A wire network of four cells at flux 1/10 per square

1 1 · 2
1 1 3 4

Equal digits mark the unit squares of one cell, and thin wires follow the cells' outlines. With f = 1/10 flux quanta per square, bound the lowest eigenvalue λ of (−i d/ds − a)², where a is the vector potential along a wire and junctions are Kirchhoff. In a superconductor, λ sets the Little–Parks shift of Tc.

Bounds are rounded outwards (lower ones down, upper ones up). Percentages come from the printed bounds.

From the picture's lower left corner, the junctions are at A(2, 1), B(3, 1), C(4, 1), D(2, 0), E(3, 0). A ring of length P whose flux is δ from an integer costs at least (2πδ/P)². Share out each wire's kinetic energy among rings:

cells enclosed | wires | P | flux | level | share | share×level ≥
1 | AD AD′ | 8 | 2/5 | π²/100 | 1/2 | 0.0493
2 | BC BC′ | 4 | 1/10 | π²/400 | 1/2 | 0.0123
1, 3 | AB AD′ BE DE | 10 | 1/2 | π²/100 | 1/2 | 0.0493
2, 4 | BC′ BE CE | 6 | 1/5 | π²/225 | 1/2 | 0.0219
3, 4 | AB AD BC CE DE | 6 | 1/5 | π²/225 | 1/2 | 0.0219

No wire's shares may exceed 1 in all, and each wire collects share×level from every ring through it. The phase θ is for later.

wire | cells beside it | ℓ | θ = 2πf∫x dy | share used | cost per probability
AB | 3 | 1 | 0 | 1 | 0.0493 + 0.0219 = 0.0712
AD | 1, 3 | 1 | −2π/5 | 1 | 0.0493 + 0.0219 = 0.0712
AD′ | 1 | 7 | 2π/5 | 1 | 0.0493 + 0.0493 = 0.0986
BC | 2, 4 | 1 | 0 | 1 | 0.0123 + 0.0219 = 0.0342
BC′ | 2 | 3 | −π/5 | 1 | 0.0123 + 0.0219 = 0.0342
BE | 3, 4 | 1 | −3π/5 | 1 | 0.0493 + 0.0219 = 0.0712
CE | 4 | 2 | −4π/5 | 1 | 0.0219 + 0.0219 = 0.0438
DE | 3 | 1 | 0 | 1 | 0.0493 + 0.0219 = 0.0712

The cheapest wire bounds the whole, so λ ≥ 0.0342, set by BC and BC′. From above, London's trial state has constant modulus. If its phase winds (0, 0, 0, 0) times around the cells, its loop currents 2πj obey Kirchhoff's equations, with lengths as resistances and winding − flux as the source:

8j₁ − j₃ = −2/5
4j₂ − j₄ = −1/10
−j₁ + 4j₃ − j₄ = −1/10
−j₂ − j₃ + 4j₄ = −1/10

Thus j ≈ (−0.05635, −0.03672, −0.05081, −0.04688), and Σj×(right side) ≈ 0.03598. Times 4π², over the total length 17, this gives λ ≤ 0.08356. The windings (1, 0, 0, 0) give the next-lowest value, 0.1222.

Solving on each wire gives an exact count. The levels below k² number Σ⌊kℓ/π⌋ plus the negative pivots of the Hermitian matrix with diagonal Σ cot kℓ and off-diagonals −Σexp(iθ)/sin kℓ.

Here every kℓ is below π, so only the pivots count.

k | pivots, A to E | count
0.2723 | 6.81, 9.65, 3.69, 5.11, 0.0024 | 0
0.2724 | 6.81, 9.65, 3.69, 5.11, −0.00021 | 1

The count gives 0.074147 ≤ λ ≤ 0.074202. The rings reach 46% of that upper bound, and London's exceeds it by 13%.

The three methods at this and other fields:

flux f | rings' bound, best shares | λ | London's bound | windings
1/12 | 0.0289 | 0.0544 to 0.0545 | 0.0581 | (0, 0, 0, 0)
1/10 | 0.0348 | 0.074147 to 0.074202 | 0.0836 | (0, 0, 0, 0)
1/6 | 0.0508 | 0.0890 to 0.0891 | 0.0963 | (1, 0, 0, 0)
1/4 | 0.0519 | 0.0831 to 0.0832 | 0.169 | (1, 0, 0, 0)
1/3 | 0.0636 | 0.139 to 0.140 | 0.339 | (1, 0, 0, 1)
5/12 | 0.0685 | 0.134 to 0.135 | 0.315 | (2, 0, 0, 1)
1/2 | 0.0800 | 0.0974 to 0.0975 | 0.336 | (2, 0, 0, 1)